23 free fermions in a floor plan of five rectangles

A · B
C D E

The lettered columns are 3, 2 and 1 wide, and the rows, from the top, 2 and 2 high. Spinless fermions fill the lowest 23 levels λₙ of the continuum −∇² in their union, which has hard walls. Bound each level and the total energy. Do these levels obey Pólya's conjecture?

Bounds are rounded outwards (lower ones down, upper ones up), and the levels' ratios to Pólya's bound are rounded down. Gaps and percentages come from the printed bounds.

With area 20, the Li–Yau bound on the sum is 2π×23²/20 ≥ 166.1. Cutting the region into rectangles, and freeing each side that isn't entirely wall, lowers every level. A rectangle's levels are π² times the sum of (half-waves/length)² along x and y:

piece | size | hard on | levels/π²
A | 3×2 | left, right, top | (1/3)² + (1/4)² = 25/144; (2/3)² + (1/4)² = 73/144; (1/3)² + (3/4)² = 97/144; (2/3)² + (3/4)² = 145/144; 1 + (1/4)² = 17/16; 1 + (3/4)² = 25/16; (1/3)² + (5/4)² = 241/144; too high: (4/3)² + (1/4)² = 265/144
B | 1×2 | left, right, top | 1 + (1/4)² = 17/16; 1 + (3/4)² = 25/16; too high: 1 + (5/4)² = 41/16
CDE | 6×2 | left, right, bottom | (1/6)² + (1/4)² = 13/144; (1/3)² + (1/4)² = 25/144; (1/2)² + (1/4)² = 5/16; (2/3)² + (1/4)² = 73/144; (1/6)² + (3/4)² = 85/144; (1/3)² + (3/4)² = 97/144; (5/6)² + (1/4)² = 109/144; (1/2)² + (3/4)² = 13/16; (2/3)² + (3/4)² = 145/144; 1 + (1/4)² = 17/16; (5/6)² + (3/4)² = 181/144; (7/6)² + (1/4)² = 205/144; 1 + (3/4)² = 25/16; (1/6)² + (5/4)² = 229/144; (1/3)² + (5/4)² = 241/144; too high: (1/2)² + (5/4)² = 29/16

Hard partitions raise every level:

piece | size | levels/π²
AC | 3×4 | (1/3)² + (1/4)² = 25/144; (1/3)² + (1/2)² = 13/36; (2/3)² + (1/4)² = 73/144; (1/3)² + (3/4)² = 97/144; (2/3)² + (1/2)² = 25/36; (2/3)² + (3/4)² = 145/144; 1 + (1/4)² = 17/16; (1/3)² + 1 = 10/9; 1 + (1/2)² = 5/4; (2/3)² + 1 = 13/9; 1 + (3/4)² = 25/16; (1/3)² + (5/4)² = 241/144; (4/3)² + (1/4)² = 265/144; 1 + 1 = 2; (2/3)² + (5/4)² = 289/144; too high: (4/3)² + (1/2)² = 73/36
B | 1×2 | 1 + (1/2)² = 5/4; 1 + 1 = 2; too high: 1 + (3/2)² = 13/4
DE | 3×2 | (1/3)² + (1/2)² = 13/36; (2/3)² + (1/2)² = 25/36; (1/3)² + 1 = 10/9; 1 + (1/2)² = 5/4; (2/3)² + 1 = 13/9; 1 + 1 = 2; too high: (4/3)² + (1/2)² = 73/36

Crouzeix–Raviart levels μₙ on triangles of diameter at most h give 1/λₙ ≤ 1/μₙ + (0.1893h)² (Liu). This proves λ₂₆ ≥ 21.2, which lets the Lehmann–Goerisch method turn 25 piecewise polynomial Ritz functions into lower bounds. Level by level, there are four lower bounds and two upper ones:

n | ≥ cut | ≥ enclosing 6×4 box | ≥ Liu | ≥ Lehmann | ≤ Ritz | ≤ partitioned
1 | 0.89 | 0.89 | 1.55 | 1.5603 | 1.5604 | 1.72
2 | 1.71 | 1.71 | 2.85 | 2.8633 | 2.8634 | 3.57
3 | 1.71 | 2.74 | 3.52 | 3.5358 | 3.5359 | 3.57
4 | 3.08 | 3.08 | 4.29 | 4.3233 | 4.3234 | 5.01
5 | 5.00 | 3.56 | 5.47 | 5.5150 | 5.5151 | 6.65
6 | 5.00 | 4.93 | 6.54 | 6.5849 | 6.5850 | 6.86
7 | 5.82 | 5.00 | 6.71 | 6.7701 | 6.7702 | 6.86
8 | 6.64 | 5.82 | 8.54 | 8.6352 | 8.6354 | 9.94
9 | 6.64 | 6.64 | 9.23 | 9.3393 | 9.3394 | 10.49
10 | 7.47 | 6.85 | 9.91 | 10.0453 | 10.0454 | 10.97
11 | 8.01 | 7.47 | 10.53 | 10.6421 | 10.6422 | 10.97
12 | 9.93 | 8.01 | 10.84 | 10.9566 | 10.9568 | 12.34
13 | 9.93 | 9.32 | 11.31 | 11.4409 | 11.4410 | 12.34
14 | 10.48 | 9.93 | 12.19 | 12.3369 | 12.3371 | 12.34
15 | 10.48 | 10.14 | 12.29 | 12.4549 | 12.4551 | 14.26
16 | 10.48 | 10.48 | 13.65 | 13.8476 | 13.8478 | 14.26
17 | 12.40 | 10.96 | 14.41 | 14.6164 | 14.6166 | 15.43
18 | 14.05 | 12.33 | 15.35 | 15.6094 | 15.6098 | 16.52
19 | 15.42 | 12.33 | 15.76 | 16.0099 | 16.0105 | 18.17
20 | 15.42 | 12.40 | 16.21 | 16.4825 | 16.4832 | 19.74
21 | 15.42 | 14.05 | 17.46 | 17.7548 | 17.7570 | 19.74
22 | 15.69 | 14.25 | 18.17 | 18.5184 | 18.5202 | 19.74
23 | 16.51 | 15.42 | 19.20 | 19.5883 | 19.5922 | 19.81

Below, bracketing sums the cut and partitioned columns, and the finer Liu row and the last row sum theirs. The other rows are separate runs. Rows with a polynomial degree use Lehmann–Goerisch and Ritz, on meshes that are plain or graded towards the re-entrant corners. Liu's totals are compared with the last upper bound.

method | size | total ≥ | total ≤ | gap/upper | time
bracketing | 3 and 3 pieces | 208 | 272 | 24% | –
Liu, h = 0.56 | 430 edges | 205.6 | – | 18% | 60 ms
Liu, h = 0.14 | 7192 edges | 245.9 | – | 1.4% | 1.1 s
degree 2 | 127 functions | no bound, as Ritz value 25 is 23.18 | 266.2 | – | 10 ms
degree 3 | 304 functions | 242.8 | 250.8 | 3.2% | 40 ms
degree 3, graded | 508 functions | 244.0 | 250.5 | 2.6% | 50 ms
degree 5, graded | 2046 functions | 249.431 | 249.444 | 0.0052% | 0.2 s

Pólya's λₙ ≥ 4πn/20 holds for all 23: in order, the levels are at least 2.48, 2.27, 1.87, 1.72, 1.75, 1.74, 1.53, 1.71, 1.65, 1.59, 1.53, 1.45, 1.40, 1.40, 1.32, 1.37, 1.36, 1.38, 1.34, 1.31, 1.34, 1.33, 1.35 times as high. Summed, it would give 173.4, or 70% of the last upper bound.